Is there a gap in a qubit chain with the moves 001 ↔ 110, 011 ↔ 100 and 101 ↔ 111?

Each site of an infinite chain has the states |0⟩, |1⟩, and H = Σhᵢ, where hᵢ acts on 3 consecutive sites as 3P₁ + 3P₂ + 2P₃ + P₄, with orthogonal projectors on
P₁: |001⟩ + 2|110⟩
P₂: |011⟩ − 3|100⟩
P₃: 3|101⟩ − |111⟩
P₄: |010⟩
Bound Δ, the infimum of the positive spectrum over all finite defects and domain walls between zero-energy states.

All bounds are rounded outwards (lower ones down, upper ones up). The percentage width comes from the printed bounds, as does the percentage after “at least”, which is rounded down.

Up to period 3, the repeating pattern on which no term acts is 0.

Upper bounds. H maps a finite defect in such patterns only to other shapes and positions of it, and any positive level among these is at least Δ (z is the Bloch phase per step, tried at ±1). A search of hundreds of defects for low levels gave this example:
- …000 11010011 000… reaches more than 1000 shapes. Keeping 3, 10, 40, 200, 1000 of them, always adding the narrowest neighbour (widths up to 8, 8, 8, 9, 11), and minimizing ⟨H²⟩/⟨H⟩, which ignores zero modes, gives Δ ≤ 8.83, 2.77, 2.76, 2.76, 2.76, the last at z = −1.

On 4 sites, h₁+h₂ splits the strings on which it acts into connected classes:
0001 0110 1000: [[6,12,0], [12,27,−9], [0,−9,27]]/10, characteristic polynomial x(25x² − 150x + 207), eigenvalues 0, (15 − 3√2)/5, (15 + 3√2)/5
0010 0011 0100 1011 1100 1101 1111: [[16,0,0,0,12,0,0], [0,9,−9,0,0,12,0], [0,−9,37,0,0,0,0], [0,0,0,21,−9,0,−6], [12,0,0,−9,51,0,0], [0,12,0,0,0,42,−6], [0,0,0,−6,0,−6,4]]/10, eigenvalues 0.0258, 0.388, 1.17, 2.15, …
0101 0111 1001 1010 1110: [[28,−6,0,0,0], [−6,5,−9,0,0], [0,−9,33,0,12], [0,0,0,28,−6], [0,0,12,−6,26]]/10, eigenvalues 0.0617, 1.64, 2.86, 3.02, …

On 5 sites, h₁+h₂+h₃ has these classes:
the 31 strings connected to 00001: eigenvalues 0.0697, 0.0727, 0.134, 0.420, …

Lower bounds. Let εₘ be the least nonzero level of m consecutive terms with open ends. Terms more than 2 apart commute, so their products are ≥ 0, and ‖h‖ ≤ 3. Squaring the block and adding its translates, as Knabe did, then gives Δ ≥ (mεₘ − 2² × 3)/(m − 2), which no length below makes positive. More flexibly, a semidefinite program makes Σᵢⱼhᵢhⱼ/(m − |i − j|) − γΣhᵢ/m + Y⊗1 − 1⊗Y ≥ 0 on the block, where Y acts on the excited states of m − 1 terms, within each class of strings that they connect. Over all translates Y cancels and only distant products are missing, so H² ≥ γH and Δ ≥ γ.
m | largest matrix | εₘ ≥ | in the class of | unknowns in Y | γ | seconds
3 | 31 | 0.0697 | 00001 | 46 | fails (≈ −0.43) | 0.03
4 | 63 | 0.0739 | 000001 | 496 | 0.742 | 0.2
5 | 127 | 0.0776 | 0000001 | 2016 | 0.981 | 4
6 | 255 | 0.0780 | 00000001 | 8128 | 1.19 | 120

What mattered at m = 4. Each version of that inequality is limited by a worst block state (uncertified), whose products at distance 0, 1, … add up to about the best γ, in units of its energy. With Y = 0 it has 2, 48, 23, 27% of its energy on successive terms, whereas Y forces equal shares.
version | % of its energy in the leading parts of h | products by distance | γ
Y = 0 | P₁: 57, P₄: 19, P₃: 15, P₂: 9 | 2.467, −1.443, −2.541, 0.016 | none
no products beyond distance 2 | P₃: 51, P₁: 39, P₂: 9, P₄: 1 | 2.475, −2.231, 0.290 | 0.532
full | P₃: 51, P₁: 40, P₂: 8, P₄: 1 | 2.474, −2.254, 0.381, 0.142 | 0.742

So 1.19 ≤ Δ ≤ 2.76, a width of 57% of the upper bound. The level ε₆ ≤ 0.0781, with <1, 3, 3, 51, 21, 22% of its energy on successive terms, lies at least 93% below Δ: the ends put it inside the bulk gap.